A sum of squares for a compass model in a field on an infinite chain of period three

Each site has a spin ½ with Pauli matrices X, Y, Z, and a string is a product of these. H is the sum of h over all shifts of the site numbers by multiples of 3. Enclose the ground-state energy per cell, e₀, for
  (a) h = −Y₁Y₂ + X₂X₃ − Z₃Z₄ − Z₁ − Z₂ − 2Z₃
  (b) h = Z₁Z₂ + 3X₂X₃ + 3Y₃Y₄ − Y₁ − 2Y₂ − 2Y₃
  (c) h = 3Z₁Z₂ + Y₂Y₃ + 4X₃X₄ − 2Z₁ − Z₂ − Z₃

Bounds are rounded outwards (lower ones down, upper ones up). Unless stated otherwise, percentages come from the rounded numbers as printed.

(a) Giving each term its own lowest eigenvalue, e₀ ≥ −7. The aim is to write the energy as a constant plus squares A†A, whose means cannot be negative. H is unchanged by shifts. Average the ground state over them, and write ≃ between operators that then have equal means. In A†A, two strings with real coefficients leave a cross term only if they commute, and a relative factor i reverses that. Take
  A₁ = 5 − 6Z₂ − 2iY₁X₂ − 2iY₂X₃
    A₁†A₁ = 69 − 60Z₂ − 24Y₁Y₂ + 24X₂X₃
  A₂ = 2X₂ + 9X₃ + 8iY₃ + iY₃Z₄
    A₂†A₂ = 150 + 36X₂X₃ − 144Z₃ − 18Z₃Z₄ + 16Z₄ ≃ 150 + 36X₂X₃ − 144Z₃ − 18Z₃Z₄ + 16Z₁
  A₃ = 3Y₄ − Y₅ − 2iX₄ − iZ₃X₄
    A₃†A₃ = 15 − 6Y₄Y₅ − 12Z₄ − 6Z₃Z₄ + 4Z₃ ≃ 15 − 6Y₁Y₂ − 12Z₁ − 6Z₃Z₄ + 4Z₃
Let W = A₁†A₁ + A₂†A₂ + 6A₃†A₃, and compare it with the energy term by term:
operator | coefficient in W | in 60h
Y₁Y₂ | −24 + 6·(−6) = −60 | −60
X₂X₃ | 24 + 36 = 60 | 60
Z₃Z₄ | −18 + 6·(−6) = −54 | −60
Z₁ | 16 + 6·(−12) = −56 | −60
Z₂ | −60 | −60
Z₃ | −144 + 6·4 = −120 | −120
1 | 69 + 150 + 6·15 = 309 | 0
So 60h ≃ W − 309 − 6Z₃Z₄ − 4Z₁. As ⟨W⟩ ≥ 0 and no string's mean exceeds 1 in size, e₀ ≥ (−309 − 6 − 4)/60 = −319/60 ≥ −5.3167.

For an upper bound, take the state (unnormalized, with Z = 1 on ↑), repeated every three sites:
  7|↑↑↑⟩ − |↑↓↓⟩ − |↓↓↑⟩ on sites 1, 2 and 3, with ⟨Z₁⟩ = ⟨Z₃⟩ = 49/51, ⟨Z₂⟩ = 47/51, ⟨Y₁Y₂⟩ = 14/51, ⟨X₂X₃⟩ = −14/51
A term's mean is the product of its parts' means in the blocks. This gives ⟨h⟩ = −14/51 − 14/51 − (49/51)·(49/51) − 49/51 − 47/51 − 2·(49/51) ≤ −5.2760.

Hence −5.3167 ≤ e₀ ≤ −5.2760, a gap of 0.77% of the trial energy's depth below the spectrum's mean (at 0). A ring of 12 sites gives −5.282 (uncertified). Of the unrounded lower bound's slack in that ring, in shares rounded to add up, the squares in turn hold 31%, 11%, 26%, and the leftover terms 32%.

(b) Term by term, e₀ ≥ −12. Average as before. Take
  A₁ = 2 + 5X₂X₃ − 4iZ₂X₃ − 2iZ₁Y₂X₃
    A₁†A₁ = 49 + 20X₂X₃ − 40Y₂ + 20Z₁Z₂
  A₂ = 3 + 5Y₃Y₄ − 2Y₄ − 2iX₂Z₃Y₄
    A₂†A₂ = 42 + 30Y₃Y₄ − 12Y₄ − 20Y₃ + 20X₂X₃ ≃ 42 + 30Y₃Y₄ − 12Y₁ − 20Y₃ + 20X₂X₃
Let W = A₁†A₁ + 2A₂†A₂:
operator | in W | in 20h
Z₁Z₂ | 20 | 20
X₂X₃ | 20 + 2·20 = 60 | 60
Y₃Y₄ | 2·30 = 60 | 60
Y₁ | 2·(−12) = −24 | −20
Y₂ | −40 | −40
Y₃ | 2·(−20) = −40 | −40
1 | 49 + 2·42 = 133 | 0
So 20h ≃ W − 133 + 4Y₁. Thus e₀ ≥ (−133 − 4)/20 = −6.85.

For an upper bound, start from the uniform mixture with Y₂ = Y₃ = 1, Y₃Y₄ = −1, repeated every three sites. With c = cos θ and s = sin θ, U = exp(iθG/2) has U†PU = cP + i·sPG if P anticommutes with G. Apply U, with all its repeats, in turn for
  G = Z₂X₃, c₁ = 12/13, s₁ = −5/13
  G = Z₁X₂, c₂ = 24/25, s₂ = 7/25
Only products of the fixed strings have nonzero means in the starting state, so ⟨Z₁Z₂⟩ = −c₁s₂ = −84/325, ⟨X₂X₃⟩ = s₁ = −5/13, ⟨Y₃Y₄⟩ = −c₁c₂ = −288/325, ⟨Y₁⟩ = −c₂ = −24/25, ⟨Y₂⟩ = c₁c₂ = 288/325, ⟨Y₃⟩ = c₁ = 12/13. This gives ⟨h⟩ = −84/325 + 3·(−5/13) + 3·(−288/325) + 24/25 − 2·(288/325) − 2·(12/13) = −2187/325 ≤ −6.7292.

Hence −6.85 ≤ e₀ ≤ −6.7292, a gap of 1.8% of the trial energy's depth below the spectrum's mean (at 0). A ring of 12 sites gives −6.741. The squares hold 41%, 53%, and the leftover terms 6%.

(c) Term by term, e₀ ≥ −12. Average as before. Take
  A₁ = 6 + 2Y₂Y₃ + 8X₃X₄ − 2Z₃ + 2iX₃Y₄ − 3iX₃Y₄Z₅
    A₁†A₁ = 121 + 24Y₂Y₃ + 96X₃X₄ − 24Z₃ + 8Y₂Z₃Y₄ − 12Y₂Z₃Y₄Z₅ − 32Z₄ + 48Z₄Z₅ + 8Y₃Y₄ − 12Y₃Y₄Z₅ − 12Z₅ ≃ 121 + 24Y₂Y₃ + 96X₃X₄ − 24Z₃ + 8Y₂Z₃Y₄ − 12Y₂Z₃Y₄Z₅ − 32Z₁ + 48Z₁Z₂ + 8Y₃Y₄ − 12Y₃Y₄Z₅ − 12Z₂
  A₂ = 4 + 3Z₄Z₅ − 2Z₄ − 2iY₃X₄ − 2iY₂Z₃X₄
    A₂†A₂ = 37 + 24Z₄Z₅ − 16Z₄ − 12Z₅ + 12Y₃Y₄Z₅ + 12Y₂Z₃Y₄Z₅ − 8Y₃Y₄ − 8Y₂Z₃Y₄ ≃ 37 + 24Z₁Z₂ − 16Z₁ − 12Z₂ + 12Y₃Y₄Z₅ + 12Y₂Z₃Y₄Z₅ − 8Y₃Y₄ − 8Y₂Z₃Y₄
Let W = A₁†A₁ + A₂†A₂:
operator | in W | in 24h
Z₁Z₂ | 48 + 24 = 72 | 72
Y₂Y₃ | 24 | 24
X₃X₄ | 96 | 96
Z₁ | −32 − 16 = −48 | −48
Z₂ | −12 − 12 = −24 | −24
Z₃ | −24 | −24
Y₂Z₃Y₄ | 8 − 8 = 0 | 0
Y₂Z₃Y₄Z₅ | −12 + 12 = 0 | 0
Y₃Y₄ | 8 − 8 = 0 | 0
Y₃Y₄Z₅ | −12 + 12 = 0 | 0
1 | 121 + 37 = 158 | 0
So 24h ≃ W − 158. As ⟨W⟩ ≥ 0, e₀ ≥ −79/12 ≥ −6.5834.

For an upper bound, start from the uniform mixture with Z₁ = Z₃ = 1, Z₁Z₂ = −1, repeated every three sites. Apply U, with all its repeats, in turn for
  G = Y₃X₄, c₁ = 4/5, s₁ = 3/5
  G = Y₂X₃, c₂ = 12/13, s₂ = −5/13
Then ⟨Z₁Z₂⟩ = −c₁c₂ = −48/65, ⟨Y₂Y₃⟩ = c₁s₂ = −4/13, ⟨X₃X₄⟩ = −s₁ = −3/5, ⟨Z₁⟩ = c₁ = 4/5, ⟨Z₂⟩ = −c₂ = −12/13, ⟨Z₃⟩ = c₁c₂ = 48/65. This gives ⟨h⟩ = 3·(−48/65) − 4/13 + 4·(−3/5) − 2·(4/5) + 12/13 − 48/65 = −412/65 ≤ −6.3384.

Hence −6.5834 ≤ e₀ ≤ −6.3384, a gap of 3.9% of the trial energy's depth below the spectrum's mean (at 0). A ring of 12 sites gives −6.400. The squares hold 32%, 68%.